The terms of spin 2 of f⁸ with a reversed quadrupole force: a test of Hund's first rule by pair counting

Eight electrons occupy the 14 states of one l = 3 shell, without spin–orbit coupling. They interact with the Slater–Condon parameters F₂ = −10, F₄ = 9 and F₆ = 1 (F₂ = F²/225, F₄ = F⁴/1089, F₆ = F⁶/7361.64, and F⁰ is dropped). Bound E, the lowest of the 16 terms of spin 2, and compare it with the term that Hund's rules pick.

Bounds are rounded outwards (lower ones down, upper ones up), and the certificate's collected terms down. Gaps and percentages come from the printed numbers.

H = Σ V_λ n_λ, where n_λ counts the pairs of orbital angular momentum λ, and the V_λ for λ = 0, 1, … are
¹S: 60 F₂ + 198 F₄ + 1716 F₆ = 2898
³P: 45 F₂ + 33 F₄ − 1287 F₆ = −1440
¹D: 19 F₂ − 99 F₄ + 715 F₆ = −366
³F: −10 F₂ − 33 F₄ − 286 F₆ = −483
¹G: −30 F₂ + 97 F₄ + 78 F₆ = 1251
³H: −25 F₂ − 51 F₄ − 13 F₆ = −222
¹I: 25 F₂ + 9 F₄ + F₆ = −168
Hund's term ⁷F occurs once and contains the determinant with m = 3, …, −3 up and m = 3 down. That has n₀ = 1/7, n₁ = 24/7, n₂ = 5/7, n₃ = 8, n₄ = 9/7, n₅ = 88/7 and n₆ = 13/7, so E(⁷F) = −10143. Likewise m = 3, 2, 1, 0, −1, −2 up and m = 3, 2 down is a ⁵L state with n₀ = 1/7, n₁ = 18/7, n₂ = 5/6, n₃ = 13/2, n₄ = 51/22, n₅ = 167/14 and n₆ ≈ 3.71, so, from the unrounded numbers, E ≤ −7104.

Minimizing ⟨H⟩ over mean n_λ ≥ 0, under conditions that every state obeys, bounds E from below. Of the 28 pairs, spin 2 makes Y = n₁ + n₃ + n₅ = S(S + 1)/2 + 3·8·6/8 = 21 triplets. So E ≥ −32802, at n₁ = 21 and n₂ = 7. The squares of the charge and spin multipoles of rank k ≤ 6 can't be negative: G_k = 8 + 2 Σ R_k n_λ ≥ 0 and G′_k = 24 + 2 (Σ_(λ odd) − 3 Σ_(λ even)) R_k n_λ ≥ 0, with the 6j symbol R_k = 7(−1)^λ{3 3 λ; 3 3 k}. The six holes form pairs too. In a channel of w = 2λ + 1 (singlet) or 3(2λ + 1) (triplet) states, reordering the operators counts h_λ = n_λ + w(1 − 2·8/14) ≥ 0 of them, so n₀ ≥ 1/7, n₁ ≥ 9/7, n₂ ≥ 5/7, n₃ ≥ 3, n₄ ≥ 9/7, n₅ ≥ 33/7 and n₆ ≥ 13/7. With v particles unpaired (the seniority), the quasi-spin Casimir gives n₀ = (8 − v)(8 − v)/28. The levels divide into 5 with v = 4 and 11 with v = 6, so n₀ ≤ 4/7.

Each step imposes the violated condition that raises the bound most. Only the closest runners-up are named, and bounds come from the unrounded minima.
1. G₆ = 8 + (1716 n₀ − 1287 n₁ + 715 n₂ − 286 n₃ + 78 n₄ − 13 n₅ + n₆)/858 is −53/3 there. Imposing G₆ ≥ 0 gives E ≥ −18311, at n₁ = 41/7, n₂ = 7 and n₃ = 106/7. In its place, G₁ (which was −41) would give −20976, G′₆ (which was −25) would give −25244 and n₅ ≥ 33/7 would give −27060.
2. Imposing n₄ ≥ 9/7 gives E ≥ −15449, at n₁ = 388/77, n₂ = 40/7, n₃ ≈ 15.96 and n₄ = 9/7. In its place, G₁ (which was −28) would give −15605, G′₆ (which was −7.3) would give −16371 and n₆ ≥ 13/7 would give −16675.
3. G₁ = 8 − (12 n₀ + 11 n₁ + 9 n₂ + 6 n₃ + 2 n₄ − 3 n₅ − 9 n₆)/6 is −26.2 there. Imposing G₁ ≥ 0 gives E ≥ −13356, at n₁ ≈ 7.13, n₂ ≈ 3.34, n₄ = 9/7, n₅ ≈ 13.87 and n₆ ≈ 2.38. In its place, n₆ ≥ 13/7 would give −13813.
4. G₃ = 8 − (6 n₀ + 3 n₁ − n₂ − 3 n₃ − n₄ + 3 n₅ − n₆)/3 is −10.7 there. Imposing G₃ ≥ 0 gives E ≥ −12266, at n₁ ≈ 5.29, n₂ ≈ 2.10, n₃ = 16/3, n₄ = 9/7, n₅ ≈ 10.38 and n₆ ≈ 3.61. In its place, n₃ ≥ 3 would give −12743.
5. Imposing n₀ ≥ 1/7 gives E ≥ −11834, at n₀ = 1/7, n₁ ≈ 5.30, n₂ ≈ 1.84, n₃ = 11/2, n₄ = 9/7, n₅ ≈ 10.20 and n₆ ≈ 3.73.
Now all 20 hold. For a certificate, subtract the conditions with rounded multipliers, collect terms, and give all 28 pairs the lowest coefficient:
H ≥ H − 499 G₆ − 1749 h₄ − 204.4 G₁ − 102.2 G₃ − 3022 h₀ − 294.9 (Y − 21)
≥ 2428.52 − 508.80 n₀ − 509.47 n₁ − 509.30 n₂ − 509.37 n₃ − 509.30 n₄ − 509.34 n₅ − 509.25 n₆
≥ 2428.52 − 28·509.47 ≥ −11837. The unrounded certificate, which isn't printed, proves the stronger −11834.

The best S = 2 vector in 17 determinants, with n_λ ≈ 0.17, 3.74, 1.85, 7.14, 1.59, 10.12, 3.39, gives E ≤ −9835. Its excess of 2002 over −11837 comes from the certificate's terms (multiplier times value in the unrounded state), led by 499·1.90 for G₆ (47%), 1749·0.301 for h₄ (26%), 102.2·3.20 for G₃ (16%), 204.4·0.500 for G₁ (5%) and 3022·0.0314 for h₀ (5%). The other 1% is rounding and smaller terms. The linear program (2 ms) leaves a gap of 649% of 308, that vector's distance to ⁷F. For O cubic in the fermion operators, O†O + OO† ≥ 0 has no three-body part. These T1 and T2 conditions (80 ms) raise the bound to −11188 (gap 439%).
So −1045 ≤ E − E(⁷F) ≤ 308, with the lower bound from the run with T1 and T2, whose own certificate isn't printed. That leaves their order unproved.

Lower and upper bounds on the lowest term of each spin, measured from ⁷F:
S | how many | linear program | + T1, T2 | at most
3 | 1 | −783 | −651 | 0
2 | 16 | −1691 | −1045 | 308
1 | 56 | −2280 | −1097 | −208
0 | 46 | −2575 | −869 | 888
⁷F is the only term with S = 3, so that row is exactly 0.
These bounds leave S = 2, 1 or 0 open for the ground state.